A lower bound from overlapping impurity models for a C₁₄H₁₄ non-Kekulé diradical with one hexagon in the Hubbard model

The molecule is C₁₄H₁₄, with the SMILES [CH2]C(=C)C=C1C=CC=CC1=CC([CH2])=C. Its 14 carbons, numbered in that order, have one π orbital each, and the 14 bonds are 1–2–3, 4–5–…–13, 2–4, 5–10 and 12–14. The Hamiltonian is H = −t Σ hᵢⱼ + U Σ nᵢ↑nᵢ↓, where hᵢⱼ = Σσ (c†ᵢσ cⱼσ + h.c.) hops along a bond. Here t = 1 and U = 3, so energies are in units of t.

We bound E₀, the lowest energy of this finite lattice model with 14 π electrons, by writing H as small impurity models plus free electrons.

Bounds are rounded outwards (lower ones down, upper ones up). Gaps and their percentages come from the printed numbers.

The Hückel levels are ±2.291, ±1.828, ±1.690, ±1.156, ±1.082, ±0.226 and 0 (twice), so 14 free electrons leave an open shell, with two in the two orbitals at 0. The best determinant found, which breaks spin symmetry with |n↑ − n↓| up to 0.83, gives −8.127 and a matrix-product state of bond dimension 320 gives E₀ ≤ −9.217. The difference, 1.090, serves as the correlation energy.

Let P be the spin-summed density matrix of free electrons at a temperature τ. For τ = 0.7, the best of seven tried for single atoms, the chemical potential is 0.00 and the occupations, each rounded from its full value, are 1.93, 1.86, 1.84, 1.68, 1.65, 1.16, 1.00 (×2), 0.84, 0.35, 0.32, 0.16, 0.14 and 0.07. In P, atom i is tied to just one other orbital, its bath fᵢ ∝ Σ Pᵢⱼcⱼ over j ≠ i. Since 3n↑n↓ = 1.5(n − 1)² + 1.5(n − 1), we take from H, for each atom, the two-orbital piece 1.5(nᵢ − 1)² − vΣσ(c†ᵢσfᵢσ + h.c.), with fᵢ normalized. What remains has no interaction, and the lowest energies of all the parts add up to a lower bound, although the fᵢ overlap. A piece's lowest energy is 0.75 − √(0.5625 + 4v²). Below, fᵢ is row i of 100P, rounded and without its smallest entries, for the first of the equivalent atoms; v is tuned; and the slack is the piece's mean in the symmetry-averaged trial state less its bound.

atoms | fᵢ ∝ | v | energy ≥ | slack
1, 3, 13, 14 | 49c₂ − 5c₅ | 0.33 | −0.2491 | 0.117
2, 12 | 49c₁ + 49c₃ + 44c₄ − 4c₆ − 4c₁₀ | 0.94 | −1.2741 | 0.115
4, 11 | 46c₅ + 44c₂ − 5c₇ − 5c₁₁ − 4c₉ | 0.45 | −0.4216 | 0.154
5, 10 | 46c₄ + 46c₆ + 42c₁₀ − 9c₈ − 5c₁ − 5c₃ − 4c₁₂ | 0.67 | −0.7857 | 0.114
6, 9 | 51c₇ + 46c₅ − 10c₉ − 4c₂ − 4c₁₁ | 0.54 | −0.5649 | 0.097
7, 8 | 51c₆ + 50c₈ − 9c₁₀ − 5c₄ | 0.57 | −0.6146 | 0.089

The 14 pieces add up to at least −8.3182. H's one-body matrix less theirs has eigenvalues e = ±0.7751, ±0.2940, ±0.2444, ±0.0521, ±0.0441, ±0.0001 and 0 (twice), and the remainder is Σ e(n − 1) over those orbitals. With 14 electrons Σ e(n − 1) is at least −2.820, so E₀ ≥ −2.82 − 8.3182 = −11.1382. The 14 pieces' slacks add up to 1.606, which is 84% of the 1.9212 between this and the upper bound.

With P unrounded, τ sets how far the baths reach. A piece can also be a bond with its baths (orthogonalized to it and each other), any one-body terms and tuned shares of U. Each bound is found and verified in about 0.1 s for atoms and 0.5 s for bonds, and gaps are shares of the correlation energy.

τ | neighbours' share of Σ Pᵢⱼ², i ≠ j | E₀ ≥ from 14 atoms | gap | E₀ ≥ from 14 bonds | gap
0.1 | 88% | −12.169 | 271% | −10.232 | 93%
0.2 | 92% | −11.661 | 224% | −10.179 | 88%
0.3 | 94% | −11.384 | 199% | −10.132 | 84%
0.5 | 97% | −11.165 | 179% | −9.955 | 68%
0.7 | 98% | −11.153 | 178% | −9.843 | 57%
1 | 99% | −11.236 | 185% | −9.814 | 55%
2 | 99.9% | −11.406 | 201% | −9.968 | 69%

At τ = 1, the 18 connected triples with their baths (up to six orbitals, 18 s) give E₀ ≥ −9.546, a gap of 30%. Without baths, the bounds and gaps are −16.544 (672%) for atoms, −14.284 (465%) for bonds, −11.836 (240%) for triples and −10.173 (88%) for connected sets of four. At best, −9.546 ≤ E₀ ≤ −9.217. At other U, the best of those temperatures give:

U | best determinant | E₀ ≤ | τ | E₀ ≥ from atoms | gap | τ | E₀ ≥ from bonds | gap
1 | −13.362 | −13.584 | 0.2 | −14.363 | 351% | 0.1 | −13.787 | 91%
2 | −10.485 | −11.160 | 0.5 | −12.654 | 221% | 0.7 | −11.623 | 69%
4 | −6.466 | −7.703 | 1 | −9.859 | 174% | 1 | −8.362 | 53%
8 | −3.430 | −4.404 | 2 | −6.327 | 197% | 2 | −4.964 | 57%